Temple's inequality for a linear rotor in an axial field

(a) A linear rotor has H = L² + V with V = −(1/4) cos²θ − 2 cos³θ, in units of its rotational constant. E₀ is its lowest energy with L_z = 2. Enclose E₀ from the mean and variance of H in simple states, with a proved bound on the next level.
(b) As in (a), with V = −(1/2) cos²θ − 2 cos³θ.
(c) As in (a), with V = −cos²θ − 2 cos³θ.

Bounds are rounded outwards (lower ones down, upper ones up), and energy variances are rounded up. Gaps and percentages come from the rounded numbers as printed.

(a) Writing ψ = f(θ) sin²θ e^(2iϕ) turns H into −∇² + V on f, where ∇²f = f″ + 5f′ cot θ, with weight sin⁵θ, and V gains the constant 6. With c = cos θ ∈ [−1, 1] and the constant 6 included, V = −2c³ − c²/4 + 6.

Let E₁ be the next level in this sector. Without V, level n is n(n + 5). Since
  V − 15/4 = −2c³ − c²/4 + 9/4 = (1 − c)[2(c + 9/16)² + 207/128] ≥ 0
min–max gives E₁ ≥ 6 + 15/4 = 39/4.

If E₁ ≥ ρ, then (H − E₀)(H − ρ) ≥ 0, so a state of mean energy η < ρ and variance σ² gives Temple's bounds η − σ²/(ρ − η) ≤ E₀ ≤ η. Take ρ = 39/4.

For f = 1 + c/10, (H − 6)f = −c⁴/5 − 81c³/40 − c²/4 + 3c/5. Averaging over the normalized measure, ⟨cⁿ⁺²⟩/⟨cⁿ⟩ = (n + 1)/(n + 7) and odd moments vanish, so ⟨c²⟩ = 1/7, ⟨c⁴⟩ = 1/21, ⟨c⁶⟩ = 5/231 and ⟨c⁸⟩ = 5/429. Then
  ‖f‖² = ⟨c²/100 + c/5 + 1⟩ = 1/700 + 1 = 701/700
  (f, (H − 6)f) = ⟨−c⁵/50 − 161c⁴/400 − 41c³/20 − 19c²/100 + 3c/5⟩ = −23/1200 − 19/700 = −389/8400
  ‖(H − 6)f‖² = ⟨c⁸/25 + 81c⁷/100 + 6721c⁶/1600 + 309c⁵/400 − 947c⁴/400 − 3c³/10 + 9c²/25⟩ = 1/2145 + 611/6720 − 947/8400 + 9/175 = 1927/64064
so η = 6 + (−389/8400)/(701/700) = 50083/8412 and σ² = (1927/64064)/(701/700) − (389/8412)² < 0.0279. Thus E₀ ≥ 50083/8412 − 0.0279/(39/4 − 50083/8412) > 5.9464.

So 5.9464 ≤ E₀ ≤ 5.9538, a gap of 0.090% of the height above the bottom of the well (8.20). Numerically (uncertified) E₀ ≈ 5.95234. On the same scale the lower bound misses it by 0.072%, and the upper by 0.018%. Weinstein's η − σ, which is first order in σ, gives only E₀ ≥ 5.7867 for this state.

(b) With c = cos θ ∈ [−1, 1] and the constant 6 included, V = −2c³ − c²/2 + 6.

Without V, level n is n(n + 5). Since
  V − 7/2 = −2c³ − c²/2 + 5/2 = (1 − c)[2(c + 5/8)² + 55/32] ≥ 0
min–max gives E₁ ≥ 6 + 7/2 = 19/2.

Take ρ = 19/2.

For f = 1 + c/6, (H − 6)f = −c⁴/3 − 25c³/12 − c²/2 + c. Averaging over the normalized measure, ⟨cⁿ⁺²⟩/⟨cⁿ⟩ = (n + 1)/(n + 7) and odd moments vanish, so ⟨c²⟩ = 1/7, ⟨c⁴⟩ = 1/21, ⟨c⁶⟩ = 5/231 and ⟨c⁸⟩ = 5/429. Then
  ‖f‖² = ⟨c²/36 + c/3 + 1⟩ = 1/252 + 1 = 253/252
  (f, (H − 6)f) = ⟨−c⁵/18 − 49c⁴/72 − 13c³/6 − c²/3 + c⟩ = −7/216 − 1/21 = −121/1512
  ‖(H − 6)f‖² = ⟨c⁸/9 + 25c⁷/18 + 673c⁶/144 + 17c⁵/12 − 47c⁴/12 − c³ + c²⟩ = 5/3861 + 3365/33264 − 47/252 + 1/7 = 25429/432432
so η = 6 + (−121/1512)/(253/252) = 817/138 and σ² = (25429/432432)/(253/252) − (11/138)² < 0.0523. Thus E₀ ≥ 817/138 − 0.0523/(19/2 − 817/138) > 5.9056.

So 5.9056 ≤ E₀ ≤ 5.9203, a gap of 0.17% of the height above the bottom of the well (8.42). Numerically (uncertified) E₀ ≈ 5.91599. On the same scale the lower bound misses it by 0.12%, and the upper by 0.051%. Weinstein's η − σ, which is first order in σ, gives only E₀ ≥ 5.6915 for this state.

(c) With c = cos θ ∈ [−1, 1] and the constant 6 included, V = −2c³ − c² + 6.

Without V, level n is n(n + 5). Since
  V − 3 = −2c³ − c² + 3 = (1 − c)[2(c + 3/4)² + 15/8] ≥ 0
min–max gives E₁ ≥ 6 + 3 = 9.

Take ρ = 9.

For f = 1 + c/5, (H − 6)f = −2c⁴/5 − 11c³/5 − c² + 6c/5. Averaging over the normalized measure, ⟨cⁿ⁺²⟩/⟨cⁿ⟩ = (n + 1)/(n + 7) and odd moments vanish, so ⟨c²⟩ = 1/7, ⟨c⁴⟩ = 1/21, ⟨c⁶⟩ = 5/231 and ⟨c⁸⟩ = 5/429. Then
  ‖f‖² = ⟨c²/25 + 2c/5 + 1⟩ = 1/175 + 1 = 176/175
  (f, (H − 6)f) = ⟨−2c⁵/25 − 21c⁴/25 − 12c³/5 − 19c²/25 + 6c/5⟩ = −1/25 − 19/175 = −26/175
  ‖(H − 6)f‖² = ⟨4c⁸/25 + 44c⁷/25 + 141c⁶/25 + 86c⁵/25 − 107c⁴/25 − 12c³/5 + 36c²/25⟩ = 4/2145 + 47/385 − 107/525 + 36/175 = 9448/75075
so η = 6 + (−26/175)/(176/175) = 515/88 and σ² = (9448/75075)/(176/175) − (13/88)² < 0.104. Thus E₀ ≥ 515/88 − 0.104/(9 − 515/88) > 5.8192.

For f = 1 + c/8 + c²/8, (H − 6)f = −c⁵/4 − 3c⁴/8 − 17c³/8 + 3c²/4 + 3c/4 − 1/4. With ⟨c¹⁰⟩ = 1/143 as well,
  ‖f‖² = ⟨c⁴/64 + c³/32 + 17c²/64 + c/4 + 1⟩ = 1/1344 + 17/448 + 1 = 349/336
  (f, (H − 6)f) = ⟨−c⁷/32 − 5c⁶/64 − 9c⁵/16 − 35c⁴/64 − 31c³/16 + 13c²/16 + 23c/32 − 1/4⟩ = −25/14784 − 5/192 + 13/112 − 1/4 = −1195/7392
  ‖(H − 6)f‖² = ⟨c¹⁰/16 + 3c⁹/16 + 77c⁸/64 + 39c⁷/32 + 229c⁶/64 − 29c⁵/8 − 39c⁴/16 + 35c³/16 + 3c²/16 − 3c/8 + 1/16⟩ = 1/2288 + 35/2496 + 1145/14784 − 13/112 + 3/112 + 1/16 = 149/2288
so η = 6 + (−1195/7392)/(349/336) = 44873/7678 and σ² = (149/2288)/(349/336) − (1195/7678)² < 0.0385. Thus E₀ ≥ 44873/7678 − 0.0385/(9 − 44873/7678) > 5.8321.

So 5.8321 ≤ E₀ ≤ 5.8444, a gap of 0.14% of the height above the bottom of the well (8.84). Numerically (uncertified) E₀ ≈ 5.84252. On the same scale the lower bounds 5.8192 and 5.8321 miss it by 0.26% and 0.12%, and the upper bounds 5.8523 and 5.8444 by 0.11% and 0.021%. Weinstein's η − σ, which is first order in σ, gives only E₀ ≥ 5.6481 for the last state.